A massless particle in a regularized Yukawa well in two dimensions: local-energy bounds for a nonlocal operator

In the continuum in two dimensions (ħ = c = 1), H = |p| + V(r), where |p| = √(−∇²) and V = −20(e^(−r) − e^(−3r))/r. Bound the lowest level E for m = 0, |m| = 1 and |m| = 3. Gaps are relative to the binding energy.

Bounds are rounded outwards (lower ones down, upper ones up). Gaps come from the printed numbers.

Dividing out r^|m| turns each sector into the radial problem in D = 2 + 2|m| dimensions. The kernel of |p| is negative off the diagonal, so Barta's inequality survives: E ≥ inf L, with L = V + (|p|ψ)/ψ, for any positive ψ. Take ψ = z^h Q(z), with z = a²/(a² + r²), h = (D + 1)/2 and a polynomial Q. Since z^h is the Poisson kernel, |p| acts on it by a derivative in a, and further derivatives give |p|z^(h+j) = z^h Tⱼ(z)/a, with T₀ = 2hz − 1 and Tⱼ₊₁ = Tⱼ + [Tⱼ/2 − (1 − z)(hTⱼ + zTⱼ′)]/(h + j). For each number of terms, a is chosen anew and linear programs choose Q, which is rounded to integers, and interval arithmetic proves each infimum. The tables show L at a few radii, the Ritz upper bound from the same functions, and the gap between the two bounds.

For m = 0, D = 2, and the recursion starts with T₀ = −1 + 3z, T₁ = −1/3 − 2z + 5z², T₂ = −1/5 − 3z/5 − 3z² + 7z³ and T₃ = −1/7 − 12z/35 − 6z²/7 − 4z³ + 9z⁴.
- a = 0.15 and Q = 1 give L = V + (−20 + 60z)/3 ≥ −26.7, tightest at r = 0. This ψ has ⟨|p|⟩ = 20/3 and ⟨V⟩ ≈ −32.153.
- a = 0.12 and Q = 39 − 40z + 18z² give L = V + (−2195 + 13965z − 19050z² + 9450z³)/(9Q) ≥ −25.89, tightest at r ≈ 0.082 and 0.15.
- a = 0.15 and Q = 11 + 292z − 892z² + 1334z³ − 1015z⁴ + 315z⁵ give L ≥ −25.66, tightest at r ≈ 0, 0.065 and 0.14.
- With two or four terms the search removed under 15% of the error, so no bound is listed.
terms | L(0.02) | L(0.06) | L(0.12) | L(0.25) | L(0.6) | lower | upper | gap | lower bound's time
1 | −25.5 | −24.9 | −26.0 | −25.9 | −18.3 | −26.7 | −25.48 | 4.8% | 10 ms
3 | −25.05 | −25.76 | −25.84 | −25.16 | −17.78 | −25.89 | −25.497 | 1.5% | 0.3 s
6 | −24.99 | −25.65 | −25.62 | −25.62 | −24.26 | −25.66 | −25.549 | 0.43% | 0.4 s
With up to eight terms Ritz reaches −25.549, which leaves a gap of 0.43% of the binding energy, itself about 25.6.

For |m| = 1, D = 4, and the recursion starts with T₀ = −1 + 5z, T₁ = −1/5 − 2z + 7z², T₂ = −3/35 − 3z/7 − 3z² + 9z³ and T₃ = −1/21 − 4z/21 − 2z²/3 − 4z³ + 11z⁴.
- a = 0.2 and Q = 1 give L = V + (−5 + 25z) ≥ −20, tightest at r = 0. This ψ has ⟨|p|⟩ = 10 and ⟨V⟩ ≈ −28.694.
- a = 0.15 and Q = 13 − 21z + 11z² give L = V + (−1364 + 14320z − 25200z² + 13860z³)/(21Q) ≥ −19.24, tightest at r ≈ 0.092 and 0.27.
- a = 0.2 and Q = 15 + 20z − 51z² + 30z³ give L = V + (−562 + 1790z + 9555z² − 20265z³ + 11550z⁴)/(7Q) ≥ −18.96, tightest at r ≈ 0.27.
- a = 0.2 and Q = 29 + 1181z − 3759z² + 5582z³ − 4184z⁴ + 1285z⁵ give L ≥ −18.813, tightest at r ≈ 0.10, 0.19 and 0.31.
- With two terms the search removed under 15% of the error, so no bound is listed.
terms | L(0.03) | L(0.1) | L(0.2) | L(0.4) | L(1) | lower | upper | gap | lower bound's time
1 | −18.2 | −17.8 | −19.5 | −18.5 | −10.4 | −20 | −18.69 | 7.0% | 7 ms
3 | −14.84 | −19.15 | −18.86 | −18.26 | −10.39 | −19.24 | −18.745 | 2.6% | 0.2 s
4 | −17.68 | −18.85 | −18.86 | −18.17 | −10.73 | −18.96 | −18.762 | 1.1% | 0.3 s
6 | −17.845 | −18.808 | −18.812 | −18.719 | −16.27 | −18.813 | −18.7682 | 0.24% | 0.4 s
With up to eight terms Ritz reaches −18.7682, which leaves a gap of 0.24% of the binding energy, itself about 18.8.

For |m| = 3, D = 8, and the recursion starts with T₀ = −1 + 9z, T₁ = −1/9 − 2z + 11z², T₂ = −1/33 − 3z/11 − 3z² + 13z³ and T₃ = −5/429 − 12z/143 − 6z²/13 − 4z³ + 15z⁴.
- a = 0.25 and Q = 1 give L = V + (−4 + 36z) ≥ −12.4, tightest at r ≈ 0.42. This ψ has ⟨|p|⟩ = 16 and ⟨V⟩ ≈ −25.586.
- a = 0.3 and Q = 2 + 3z give L = V + (−70 + 360z + 990z²)/(9Q) ≥ −11.8, tightest at r ≈ 0.43.
- a = 0.25 and Q = 24 − 47z + 28z² give L = V + (−7772 + 119736z − 237996z² + 144144z³)/(99Q) ≥ −10.49, tightest at r ≈ 0.18 and 0.41.
- a = 0.3 and Q = 16 + 12z − 53z² + 37z³ give L = V + (−69320 + 563490z + 1175130z² − 3590730z³ + 2380950z⁴)/(1287Q) ≥ −10.36, tightest at r ≈ 0.21 and 0.39.
- a = 0.3 and Q = 3 + 126z − 443z² + 690z³ − 533z⁴ + 168z⁵ give L ≥ −10.279, tightest at r ≈ 0.18, 0.28 and 0.42.
terms | L(0.06) | L(0.2) | L(0.4) | L(0.8) | L(2) | lower | upper | gap | lower bound's time
1 | −5.5 | −9.0 | −12.3 | −9.8 | −4.8 | −12.4 | −9.58 | 27% | 10 ms
2 | −8.4 | −9.2 | −11.7 | −9.5 | −4.6 | −11.8 | −10.25 | 15% | 0.2 s
3 | −3.57 | −10.43 | −10.47 | −8.41 | −3.93 | −10.49 | −10.254 | 2.3% | 0.2 s
4 | −8.17 | −10.350 | −10.352 | −8.42 | −4.03 | −10.36 | −10.2588 | 0.98% | 0.3 s
6 | −8.80 | −10.276 | −10.278 | −9.587 | −8.10 | −10.279 | −10.2612 | 0.17% | 0.5 s
With up to eight terms Ritz reaches −10.2612, which leaves a gap of 0.17% of the binding energy, itself about 10.3.

The step from m = 0 to |m| = 1 is between 6.73 and 6.90.